Quantum energy of scalar vibrations on the square–hexagon–dodecagon lattice at T = 1/4

The infinite square–hexagon–dodecagon lattice has sites A to L in each cell (r₁,r₂). The bonds are A–B, A–C, A–L(0,−1), B–D, B–K(1,−1), C–D, C–E, D–F, E–G, E–H, F–I, F–J, G–J(−1,0), G–K, H–I, H–K, I–L, J–L and their translates, where a bare letter means cell 0. Each site has one displacement u, with mass 4 on A and 1 on B, C, D, E, F, G, H, I, J, K, L. Bonds have energy ½κ(u − u′)², with κ = 1 on every bond. With ħ and Boltzmann's constant 1, bound W, the excess of the quantum over the classical mean energy per mode.

Bounds are rounded outwards (lower ones down, upper ones up), and the gaps between them come from the printed numbers.

W is the mean of g = T(y coth y − 1), y = 2√x, over the eigenvalues x = ω² of D, the matrix of force constants with each row divided by the mass of its site. As a sum of 2Tx/(x + ν²) over Matsubara frequencies ν, g(x) has derivatives of alternating sign. The largest absolute row sum of D is 6, so x ≤ 6.

Site A has three springs to mass 1, so Dᵢᵢ = 3/4 and (D²)ᵢᵢ = (3/4)² + 3×1/4 = 21/16.
Each of the three sites B, C and L has one spring to mass 4 and two springs to mass 1, so Dᵢᵢ = 3 and (D²)ᵢᵢ = 3² + 1/4 + 2×1 = 45/4.
Each of the eight sites D, E, F, G, H, I, J and K has three springs to mass 1, so Dᵢᵢ = 3 and (D²)ᵢᵢ = 3² + 3×1 = 12.

For k = 0, 1, …, the moments mₖ = ⟨xᵏ⟩ begin 1, 45/16, 699/64, 12285/256, 231243/1024, 4548525/4096, 92215835/16384. The means of (6 − x)xᵏ begin 51/16, 381/64, 4491/256, 63597/1024, 1001307/4096, 16948765/16384.

A Gauss, Radau or Lobatto rule replaces the spectrum by a few weighted nodes with the same moments up to order K, fixing none, one or both ends of x's range as nodes. The others are the roots of a polynomial that is orthogonal under the weight which vanishes at those ends. The rule integrates a Hermite interpolant of g, whose remainder has one sign, so rules with a node at 0 give lower bounds and the others upper bounds.
K = 1: Lobatto gives (17/32) g(0) + (15/32) g(6), so W ≥ 0.456.
   Gauss gives g(45/16), so W ≤ 0.591.
K = 2: Radau gives (257/932) g(0) + (675/932) g(233/60), so W ≥ 0.533.
   Radau gives (867/1124) g(127/68) + (257/1124) g(6) ≈ 0.339 + 0.223, so W ≤ 0.562.
K = 3: Lobatto gives 0.1946 g(0) + 0.66167 g(1497/508) + (223/1551) g(6) ≈ 0 + 0.40369 + 0.14017, so W ≥ 0.5438.
   Gauss, from the roots of 1028x² − 5895x + 5352, gives 0.51576 g(1.1309) + 0.4842 g(4.604) ≈ 0.15321 + 0.39862, so W ≤ 0.5519.
K = 4: Radau, from the roots of 1784x² − 12630x + 18607, gives 0.1381 g(0) + 0.5132 g(2.091) + 0.34869 g(4.9890) ≈ 0 + 0.2450 + 0.3023, so W ≥ 0.5473.
   Radau, from the roots of 4660x² − 21283x + 14102, gives 0.39298 g(0.80420) + 0.51213 g(3.7630) + 0.094888 g(6) ≈ 0.08799 + 0.36912 + 0.09250, so W ≤ 0.5497.
K = 5: Lobatto, from the roots of 28204x² − 166465x + 196307, gives 0.1100 g(0) + 0.419421 g(1.62872) + 0.402128 g(4.27346) + 0.0684837 g(6) ≈ 0 + 0.166047 + 0.315328 + 0.066763, so W ≥ 0.54813.
   Gauss, from the roots of 41116x³ − 358285x² + 814193x − 349860, gives 0.2937 g(0.5579) + 0.45175 g(2.9040) + 0.25452 g(5.2521) ≈ 0.04791 + 0.27282 + 0.22808, so W ≤ 0.54881.
K = 6: Radau, from the roots of 349860x³ − 3481819x² + 9994485x − 7494587, gives 0.08325 g(0) + 0.318730 g(1.17212) + 0.39240 g(3.3921) + 0.2056218 g(5.387830) ≈ 0 + 0.097455 + 0.263711 + 0.187280, so W ≥ 0.54844.
   Radau, from the roots of 1036188x³ − 7897945x² + 15351646x − 5393198, gives 0.24785 g(0.44886) + 0.40171 g(2.4605) + 0.30283 g(4.7128) + 0.047613 g(6) ≈ 0.03329 + 0.21582 + 0.25311 + 0.04642, so W ≤ 0.54864.

Gaps are relative to the last row's midpoint, W ≈ 0.549, and K = 9 is skipped.
K | W ≥ | W ≤ | gap/W
6 | 0.54844 | 0.54864 | 0.036%
7 | 0.548511 | 0.548569 | 0.011%
8 | 0.548536 | 0.548553 | 0.0031%
10 | 0.5485439 | 0.5485454 | 0.00027%
11 | 0.54854432 | 0.54854475 | 7.8×10⁻⁵%
These rules and 20 exact moments took 0.3 s. The Wigner–Kirkwood series begins 15/16 − 233/240 + 13/8 − 77081/25200 ≈ −1.467, with growing terms. At K = 8, knowing only x ≤ 12 gives W ≤ 0.548561, and having no ceiling W ≤ 0.548569, which multiply the gap by 1.5 and 1.9.

Taking diagonal elements on A alone, with moments 1, 3/4, 21/16, 243/64, 3653/256, 62787/1024, …, bounds its kinetic energy per coordinate: 0.21917060 ≤ ⟨p²/2m⟩ ≤ 0.21917075, where classically it is 1/8.